Charge transfer with four strictly correlated electrons on 8 sites of a square lattice

A finite lattice model has four electrons, at most one per site. The sites are A (1,0), B (2,0), C (0,1), D (1,1), E (2,1), F (0,2), G (1,2), H (2,2):

    A B
  C D E
  F G H

The Coulomb pair energy 60/r is rounded to w = 60, 42, 30, 27, 21 at squared distances r² = 1, 2, 4, 5, 8. For 0 ≤ x ≤ 0.9 the mean occupations are ρ = A 0.3, B 0.7, C 0.2, D 0.4, E 0.8, F 0.1 + x, G 0.5, H 1 − x. A plan is a mixture of configurations (lists of occupied sites) with these means, and V(x) is the least mean repulsion of any plan.

The pair energies are
   B  C  D  E  F  G  H
A 60 42 60 42 27 30 27
B    27 42 60 21 27 30
C       60 30 60 42 27
D          60 42 60 42
E             27 42 60
F                60 30
G                   60

Lower bounds. For a potential u on the sites, let c be the least of repulsion minus summed u over the 70 configurations. Averaging over a plan gives V(x) ≥ c + Σ u_i ρ_i(x), a line of slope u_F − u_H. Each u below is optimal at the stated x, and a configuration that attains c is in brackets.
1. At x = 0, u = (42, 60, 9, 69, 87, 0, 54, 60) has c = 261 − 243 = 18 (ABEG) and Σuρ = 240.6 − 60x, so V ≥ 258.6 − 60x.
2. At x = 0.9, u = (33, 42, 33, 60, 45, 42, 45, 0) has c = 225 − 162 = 63 (ABFG) and Σuρ = 132.6 + 42x, so V ≥ 195.6 + 42x.
3. Lines 1 and 2 cross at x ≈ 0.62, where u = (33, 42, 0, 63, 78, 9, 48, 33) has c = 261 − 201 = 60 (ABEG) and Σuρ = 184.8 − 24x, so V ≥ 244.8 − 24x.
4. Lines 1 and 3 cross at x ≈ 0.38, where u = (36, 51, 3, 66, 87, 0, 48, 51) has c = 261 − 222 = 39 (ABEG) and Σuρ = 218.1 − 51x, so V ≥ 257.1 − 51x.
5. Lines 2 and 3 cross at x ≈ 0.75, where u = (12, 21, 3, 30, 45, 12, 15, 0) has c = 228 − 84 = 144 (AEFG) and Σuρ = 75.6 + 12x, so V ≥ 219.6 + 12x.
6. Lines 1 and 4 cross at x ≈ 0.17, where u = (39, 57, 6, 66, 87, 0, 51, 57) has c = 261 − 234 = 27 (ABEG) and Σuρ = 231.3 − 57x, so V ≥ 258.3 − 57x.
7. Lines 3 and 4 cross at x ≈ 0.46, where u = (33, 48, 0, 63, 84, 9, 57, 48) has c = 261 − 222 = 39 (ABEG) and Σuρ = 213.3 − 39x, so V ≥ 252.3 − 39x.

Upper bounds. At both ends, and wherever the highest line changes, a plan attains it:
x = 0: 0.3 AEGH + 0.2 BCEH + 0.2 BDEH + 0.1 BDFH + 0.1 BDGH + 0.1 BEGH costs 0.3·261 + 0.2·234 + 0.2·294 + 0.1·207 + 0.1·261 + 0.1·279 = 258.6.
Lines 1 and 6, x = 0.3/3 = 0.1: 0.3 AEGH + 0.2 BDEH + 0.2 BDFH + 0.1 BCEG + 0.1 BCEH + 0.1 BEGH costs 0.3·261 + 0.2·294 + 0.2·207 + 0.1·228 + 0.1·234 + 0.1·279 = 252.6.
Lines 6 and 4, x = 1.2/6 = 0.2: 0.3 AEGH + 0.2 BCEG + 0.2 BDEH + 0.2 BDFH + 0.1 BEFH costs 0.3·261 + 0.2·228 + 0.2·294 + 0.2·207 + 0.1·228 = 246.9.
Lines 4 and 7, x = 4.8/12 = 0.4: 0.2 AEFH + 0.2 BCEG + 0.2 BDEG + 0.2 BDFH + 0.1 AEGH + 0.1 BEFH costs 0.2·213 + 0.2·228 + 0.2·291 + 0.2·207 + 0.1·261 + 0.1·228 = 236.7.
Lines 7 and 3, x = 7.5/15 = 0.5: 0.3 AEFH + 0.2 BCEG + 0.2 BDEG + 0.2 BDFH + 0.1 BEFG costs 0.3·213 + 0.2·228 + 0.2·291 + 0.2·207 + 0.1·237 = 232.8.
Lines 3 and 5, x = 25.2/36 = 0.7: 0.2 AEFG + 0.2 BCEG + 0.2 BDEF + 0.2 BDFH + 0.1 AEFH + 0.1 BEFG costs 0.2·228 + 0.2·228 + 0.2·252 + 0.2·207 + 0.1·213 + 0.1·237 = 228.
Lines 5 and 2, x = 24/30 = 0.8: 0.3 AEFG + 0.2 BDEF + 0.2 BDFH + 0.1 BCEF + 0.1 BCEG + 0.1 BEFG costs 0.3·228 + 0.2·252 + 0.2·207 + 0.1·225 + 0.1·228 + 0.1·237 = 229.2.
x = 0.9: 0.3 AEFG + 0.2 BCEF + 0.2 BDEF + 0.1 BDFG + 0.1 BDFH + 0.1 BEFG costs 0.3·228 + 0.2·225 + 0.2·252 + 0.1·252 + 0.1·207 + 0.1·237 = 233.4.
Mixing neighbouring plans attains it in between, so V is exact throughout. Its greatest sag below its end-to-end chord is 11.8, and relative to that the largest gap was 71% with 2 lines, 17% with 3, 14% with 4 and 5.6% with 5 or 6.

At a kink two potentials are optimal, so their difference stops a combination of counts n from fluctuating:
x | slope | in every optimal plan
0.1 | −60 → −57 | n(EF) = 1
0.2 | −57 → −51 | n(DEF) − n(BH) = 0
0.4 | −51 → −39 | n(FG) = 1
0.5 | −39 → −24 | 5n(H) + 3n(G) + 2n(BE) = 7, and also n(GH) = 1
0.7 | −24 → 12 | 3n(CF) + n(AB) = 4
0.8 | 12 → 42 | 10n(EH) + 3n(AB) = 13
For any bias b between −24 and 12, V(x) − bx is least at x = 0.7.